Choosing moments to bound the energy of a 12-site piece of the triangular lattice in the Hubbard model

The sites, with one orbital each, lie on a triangular grid:

 1   2   3   4
   5       6
     7   8   9  10
      11      12

The 17 nearest-neighbour bonds are 1–2–3–4, 7–8–9–10, 1–5, 2–5, 3–6, 4–6, 5–7, 6–8, 6–9, 7–11, 8–11, 9–12 and 10–12. The Hamiltonian is H = −t Σ hᵢⱼ + U Σ nᵢ↑nᵢ↓, where hᵢⱼ = Σσ (c†ᵢσ cⱼσ + h.c.) hops along a bond. Here t = 1 and U = 4, so energies are in units of t.

E₀ is the lowest energy of this finite lattice model with 12 electrons. Which of 10 families of constraints raise a lower bound on it most cheaply?

Bounds are rounded outwards (lower ones down, upper ones up). Unless stated otherwise, gaps and percentages come from the printed numbers.

The one-electron levels are −3.096, −2.253, −1.879, −1.591, 0, 0.347, 0.687, 1, 1.478, 1.532, 1.775 and 2, so 12 free electrons close a shell below a gap of 0.340, at a total of −16.94. With the interaction, the best determinant found, which breaks spin symmetry with |n↑ − n↓| up to 0.84, gives E₀ ≤ −6.134, and a Lanczos vector of spin 0 over 853,776 determinants gives E₀ ≤ −7.855. Their difference, 1.721, serves as the correlation energy.

A ground state makes the matrix ⟨A†B⟩ positive semidefinite for A, B in any list of operators, and has ⟨A†(Σnᵢ − 12)⟩ = 0, so the least ⟨H⟩ under these conditions is a lower bound. The first list has 1, cᵢσ, nᵢ, nᵢ↑nᵢ↓, cᵢ↑cᵢ↓, the spins Sᵢ and their adjoints. Averaging over spin rotations and the four permutations of the sites that preserve H leaves 233 unknown moments, and the bound is −16.651. No state has the optimal moments found. They make site 6 empty, single and double with probabilities p₀ = 0.000, p₁ = 1.000 and p₂ = 0.000, for which Cauchy–Schwarz limits √(⟨h₃₆⟩² + ⟨h₄₆⟩² + ⟨h₆₈⟩² + ⟨h₆₉⟩²) to √(8p₁)(√p₀ + √p₂) = 0.00, yet they have √(0.628² + 1.099² + 0.845² + 1.031²) = 1.84.

At site 2 the equations of motion are
  [c₂↑, H] = −c₁↑ − c₃↑ − c₅↑ + 4n₂↓c₂↑,
  [n₂↓c₂↑, H] = 4n₂↓c₂↑ − (n₂↓c₁↑ − S⁻₂c₁↓ + c†₁↓c₂↑c₂↓) − (n₂↓c₃↑ − S⁻₂c₃↓ + c†₃↓c₂↑c₂↓) − (n₂↓c₅↑ − S⁻₂c₅↓ + c†₅↓c₂↑c₂↓).
They suggest some of these 10 candidates, each taken together with adjoints, spin-rotated images and i ↔ j:
- Hubbard operators: nᵢ↓cᵢ↑ on the 12 sites
- bond hops: c†ᵢσ cⱼσ′ on the 17 bonds
- bond pairs: cᵢσ cⱼσ′ on the 17 bonds
- spin-dressed electrons: Sᶻᵢcⱼ↑ + S⁻ᵢcⱼ↓ on the 17 bonds
- charge-dressed electrons: nᵢcⱼ↑ on the 17 bonds
- electron triples: cᵢ↑cᵢ↓cⱼ↑ on the 17 bonds
- exchange operators: Sᵢ·Sⱼ on the 17 bonds
- distant spin dressings: Sᶻᵢcₖ↑ + S⁻ᵢcₖ↓ on the 20 pairs i, k two bonds apart
- distant charge dressings: nᵢcₖ↑ on the 20 pairs i, k two bonds apart
- three-site density matrices: ρ ⪰ 0 on the 25 connected triples

Each round tries every candidate left. The table gives the share of the remaining gap that it closes, and in brackets the moments that it adds. Of those that close at least 2% and a third of the round's largest share, the best per added moment is kept. A row ends when its family is kept, and too large means over 3500 moments. We stop after five rounds. Figures for sets whose bounds aren't printed use unrounded values.

candidate | round 1 | round 2 | round 3 | round 4 | round 5
Hubbard operators | 75% (91)
bond hops | 77% (463) | 22% (446) | 5% (401) | 4% (329) | 0.3% (329)
bond pairs | 51% (219) | 5% (202) | 0% (184) | 1% (139) | 0.1% (139)
spin-dressed electrons | 0% (393) | 64% (495)
charge-dressed electrons | 55% (388) | 21% (490) | 14% (818) | 14% (682)
electron triples | 0% (302) | 0% (282) | 0.1% (264) | 1% (168) | 0.1% (168)
exchange operators | 0% (214) | 0% (214) | 0.1% (205) | <0.1% (151) | 0% (151)
distant spin dressings | 0% (492) | 12% (623) | 27% (1038) | 19% (1002) | too large
distant charge dressings | 9% (486) | 1% (617) | 1% (1081) | 2% (1009) | 6% (1241)
three-site density matrices | 76% (860) | 44% (806) | 19% (665)

round | added | moments | largest block | seconds for the kept set | E₀ ≥ | gap/correlation energy
1 | Hubbard operators | 324 | 14 | 0.1 | −10.025 | 126%
2 | spin-dressed electrons | 819 | 31 | 0.4 | −8.641 | 46%
3 | three-site density matrices | 1484 | 31 | 1.8 | −8.495 | 37%
4 | charge-dressed electrons | 2166 | 48 | 6.0 | −8.407 | 32%
5 | distant charge dressings | 3407 | 66 | 17 | −8.376 | 30%

The spin-dressed electrons work together with the Hubbard operators: they raise the bound by under 0.001 in round 1, but by 1.384 in round 2. Once the Hubbard operators are in, the gain from bond hops falls from 6.757 to 0.488. Leaving one family out of the final set multiplies its gap by 2.0 (Hubbard operators), 1.72 (spin-dressed electrons), 1.23 (three-site density matrices), 1.20 (charge-dressed electrons) and 1.06 (distant charge dressings).

Here are some uncertified moments of the optima found, beside the symmetry-averaged trial state's. Spin correlations are left out where the energy needn't fix them yet.

moment | round 1 | round 2 | round 5 | trial state
⟨n₁⟩ | 0.999 | 0.996 | 1.000 | 0.956
⟨n₂⟩ | 1.000 | 1.027 | 1.029 | 1.042
⟨n₃⟩ | 1.008 | 1.027 | 1.034 | 1.048
⟨n₄⟩ | 1.006 | 1.016 | 1.019 | 1.016
⟨n₆⟩ | 0.989 | 0.966 | 0.972 | 0.990
⟨n₁↑n₁↓⟩ | 0.070 | 0.088 | 0.094 | 0.089
⟨n₂↑n₂↓⟩ | 0.095 | 0.125 | 0.132 | 0.145
⟨n₃↑n₃↓⟩ | 0.101 | 0.131 | 0.137 | 0.152
⟨n₄↑n₄↓⟩ | 0.074 | 0.100 | 0.103 | 0.118
⟨n₆↑n₆↓⟩ | 0.107 | 0.123 | 0.128 | 0.144
⟨h₁₂⟩ | 0.902 | 0.872 | 0.851 | 0.953
⟨h₂₃⟩ | 0.888 | 1.040 | 1.082 | 1.108
⟨h₂₅⟩ | 0.760 | 0.501 | 0.504 | 0.263
⟨h₃₄⟩ | 0.946 | 0.830 | 0.774 | 0.790
⟨h₃₆⟩ | 0.722 | 0.622 | 0.609 | 0.479
⟨S₁·S₂⟩ | – | −0.304 | −0.234 | −0.256
⟨S₂·S₃⟩ | – | −0.318 | −0.299 | −0.331
⟨S₂·S₅⟩ | – | −0.062 | −0.022 | 0.039
⟨S₃·S₄⟩ | – | −0.207 | −0.175 | −0.167

The mean occupations per one-electron orbital, each rounded on its own, are:

level | round 1 | round 2 | round 5 | trial state
−3.096 | 1.962 | 1.886 | 1.889 | 1.890
−2.253 | 1.934 | 1.855 | 1.852 | 1.841
−1.879 | 1.911 | 1.852 | 1.857 | 1.838
−1.591 | 1.891 | 1.801 | 1.798 | 1.766
0.000 | 1.350 | 1.550 | 1.510 | 1.591
0.347 | 0.981 | 1.345 | 1.371 | 1.640
0.687 | 0.657 | 0.653 | 0.636 | 0.368
1.000 | 0.470 | 0.436 | 0.371 | 0.248
1.478 | 0.250 | 0.168 | 0.184 | 0.195
1.532 | 0.245 | 0.165 | 0.200 | 0.216
1.775 | 0.200 | 0.147 | 0.169 | 0.192
2.000 | 0.148 | 0.143 | 0.163 | 0.214

With the multipliers checked in interval arithmetic, the families kept give −8.376 ≤ E₀ ≤ −7.855. For other values of U, here is the bracket with the first list and Hubbard operators, and the share of it that one more family closes.

U | −8 | −2 | 1 | 2 | 8 | 16
E₀ ≤ | −53.015 | −23.906 | −14.099 | −11.636 | −4.314 | −2.218
E₀ ≥ | −54.830 | −24.678 | −14.450 | −12.653 | −6.827 | −3.961
bond hops | 9% | 12% | 18% | 25% | 23% | 23%
bond pairs | 0% | 0% | <0.1% | 4% | 7% | 8%
spin-dressed electrons | 22% | 35% | 68% | 67% | 69% | 77%
charge-dressed electrons | 54% | 44% | 33% | 26% | 20% | 16%
electron triples | 0% | 0% | 0% | 0% | 0% | 0%
exchange operators | 0% | 0% | 0% | 0% | 0% | 0%
distant spin dressings | 1% | 11% | 28% | 18% | 9% | 6%
distant charge dressings | 4% | 11% | 9% | 4% | 1% | 0.1%
three-site density matrices | 44% | 35% | 39% | 45% | 47% | 51%